Band minimum with anisotropic spin–orbit coupling, in a hexagonal lattice with plane group p3

A spin-½ particle in the infinite plane has H = p² + p₁σy − 0.5 p₂σx + V, where p₁ and p₂ are the components of −i∇ along ∇x and across it (on the side of ∇y), and

V = 0.2 C₁ + 0.1 C₂
C₁ = cos x + cos y + cos(x − y)
C₂ = sin(3x − y) − sin(2x − 3y) − sin(x + 2y)

The coordinates are the phases bᵢ·r of the cell's reciprocal basis, so ∇² = ∂x² + ∂x∂y + ∂y², with energies in units of ħ²b₁²/2m. Reciprocal vectors G = (h, j) have integer entries, and |G|² = h² + hj + j². Bound its least energy E₁ over all Bloch vectors. Γ is the point k = 0.

Bounds are rounded outwards (lower ones down, upper ones up), and squared distances are rounded up. Percentages come from the printed numbers.

Term by term V ≥ −(0.2×3 + 0.1×3) = −0.9, and subdividing the cell proves V ≥ v = −0.56. First bound E₀, the least energy of p² + V, whose eigenfunction is positive and so fully symmetric.

function | t = p² | mean square
f₁ = 1 | 0 | 1
f₂ = cos x + cos y + cos(x − y) | 1 | 3/2
f₃ = cos(2x − y) + cos(x − 2y) + cos(x + y) | 3 | 3/2
f₄ = sin(2x − y) − sin(x − 2y) − sin(x + y) | 3 | 3/2
f₅ = cos 2x + cos 2y + cos(2x − 2y) | 4 | 3/2
f₆ = sin 2x − sin 2y − sin(2x − 2y) | 4 | 3/2
f₇ = sin(3x − y) − sin(2x − 3y) − sin(x + 2y) | 7 | 3/2
f₈ = sin(3x − 2y) − sin(2x + y) − sin(x − 3y) | 7 | 3/2
f₉ = sin 3x − sin 3y − sin(3x − 3y) | 9 | 3/2
f₁₀ = sin(4x − 2y) − sin(2x − 4y) − sin(2x + 2y) | 12 | 3/2
f₁₁ = sin(4x − y) − sin(3x − 4y) − sin(x + 3y) | 13 | 3/2

C₁f₁ = f₂
C₂f₁ = f₇
Vf₁ = 0.2 f₂ + 0.1 f₇
C₁f₂ = (3/2) f₁ + f₂ + f₃ + (1/2) f₅
C₂f₂ = (1/2) f₄ + (1/2) f₆ + (1/2) f₈ + (1/2) f₉ + (1/2) f₁₀ + (1/2) f₁₁
Vf₂ = 0.3 f₁ + 0.2 f₂ + 0.2 f₃ + 0.05 f₄ + 0.1 f₅ + 0.05 f₆ + 0.05 f₈ + 0.05 f₉ + 0.05 f₁₀ + 0.05 f₁₁

Orthogonal to f₁ and f₂, p² + V ≥ t + v ≥ 1 − 0.56 = 0.44. So E = −0.052 is a lower bound if the Schur complement of p² + V − E on f₁ and f₂ is nonnegative. Each other function lowers that by at most the product of its couplings over t + v − E, which leaves [[a, b], [b, c]], with
a = 0.052 − 0.015/6.492 ≥ 0.0496
c = 1.878 − 0.06375/2.492 − 0.01875/3.492 − 0.00375/6.492 − 0.00375/8.492 − 0.00375/11.492 − 0.00375/12.492 ≥ 1.8454
b = 0.3
As a > 0 and ac ≥ b², E₀ ≥ −0.052. From above, f₁ + u f₂ has energy (0.6 u + 1.8 u²)/(1 + 1.5 u²), and u = −0.16 gives E₀ ≤ −0.048. More functions give −0.0509 ≤ E₀ ≤ −0.0508.

Without V the least energy is min [p² − |p|] = −0.25, so E₁ ≥ −0.810. Multiplying the minimizing spinor plane wave by that eigenfunction gives E₁ ≤ E₀ − 0.25 ≤ −0.300. Completing squares, H = (p₁ + 0.5σy)² + (p₂ − 0.25σx)² − 0.3125 + V. A gauge field, even a matrix one, can't bring the kinetic energy below that of the spinor's modulus, so this diamagnetic inequality gives E₁ ≥ E₀ − 0.3125 ≥ −0.364. Or give a share s of p² to the spin terms and the rest to V, and add the two parts' least energies. These rows include the best of s = 0.1, 0.2, …, 0.9:

s | spin part ≥ | lattice part ≥ | E₁ ≥
0.6 | −0.417 | −0.098 | −0.515
0.8 | −0.313 | −0.142 | −0.455

The equal energies at ±k (time reversal) leave 1/2 of the zone, a quadrilateral with corners (2/3, −1/3), (1/3, 1/3), (1/3, −2/3) and (−1/3, 2/3). Keep 146 spinor waves, and use H ≥ p² − |p| − 0.56 on the rest, with |p| ≥ |G| − max |k|, in a Schur complement at energy 0.4, to get a lower matrix. Cut the domain into cells, and let μ be the lower matrix's least eigenvalue at k, which is at most the lowest band there. For any point c, μ − |k − c|² is concave in k, so its least value at the corners bounds the whole cell. With rounded entries, eight triangles give E₁ ≥ −0.325:

corners | μ there | c | squared distance to c | least difference
(1/6, 1/6), (0, 0), (−1/3, 2/3) | −0.250, −0.121, −0.270 | (−0.1, 0.44) | 0.073, 0.160, 0.053 | −0.323
(1/6, 1/6), (0, 1/2), (−1/3, 2/3) | −0.250, −0.180, −0.270 | (−0.1, 0.44) | 0.073, 0.020, 0.053 | −0.323
(1/6, 1/6), (1/3, 1/3), (0, 1/2) | −0.250, −0.270, −0.180 | (0.27, 0.27) | 0.033, 0.013, 0.064 | −0.283
(1/2, −1/2), (1/3, −2/3), (0, 0) | −0.180, −0.270, −0.121 | (0.24, −0.48) | 0.063, 0.027, 0.173 | −0.297
(1/2, 0), (1/3, 1/3), (1/6, 1/6) | −0.305, −0.270, −0.250 | (0.44, 0.1) | 0.008, 0.041, 0.061 | −0.313
(2/3, −1/3), (0, 0), (1/6, 1/6) | −0.270, −0.121, −0.250 | (0.44, −0.1) | 0.053, 0.160, 0.073 | −0.323
(2/3, −1/3), (1/2, −1/2), (0, 0) | −0.270, −0.180, −0.121 | (0.48, −0.24) | 0.027, 0.063, 0.173 | −0.297
(2/3, −1/3), (1/2, 0), (1/6, 1/6) | −0.270, −0.305, −0.250 | (0.44, −0.1) | 0.053, 0.020, 0.073 | −0.325

Ritz's value at about (0.464, 0.073), found by the bisection below, gives E₁ ≤ −0.307018. The slack is the distance to the best upper bound, as a share of E₀ − E₁ ≈ 0.256. Now bisect the worst cell repeatedly, each half keeping its parent's bound if that is better. Here the corner values and distances aren't rounded.

method | E₁ ≥ | slack | time
diamagnetic | −0.364 | 22% | –
sharing, s = 0.8 | −0.455 | 58% | –
two triangles | −0.604 | 116% | 35 ms
eight triangles | −0.323 | 6.2% | 0.2 s
30 triangles | −0.307045 | 0.011% | 1.1 s

So −0.307045 ≤ E₁ ≤ −0.307018. At Γ the band is at least −0.121, so the minimum isn't there. The spin terms gain between 1.02 and 1.03 times what they do without V. At other couplings:

spin–orbit terms times | E₀ − E₁ | without V | a near-best k
0.5 | [0.063, 0.064] | 0.063 | (0.25, 0)
1 | [0.256, 0.257] | 0.250 | (0.46, 0.07)
1.5 | [0.567, 0.568] | 0.563 | (0.25, 0)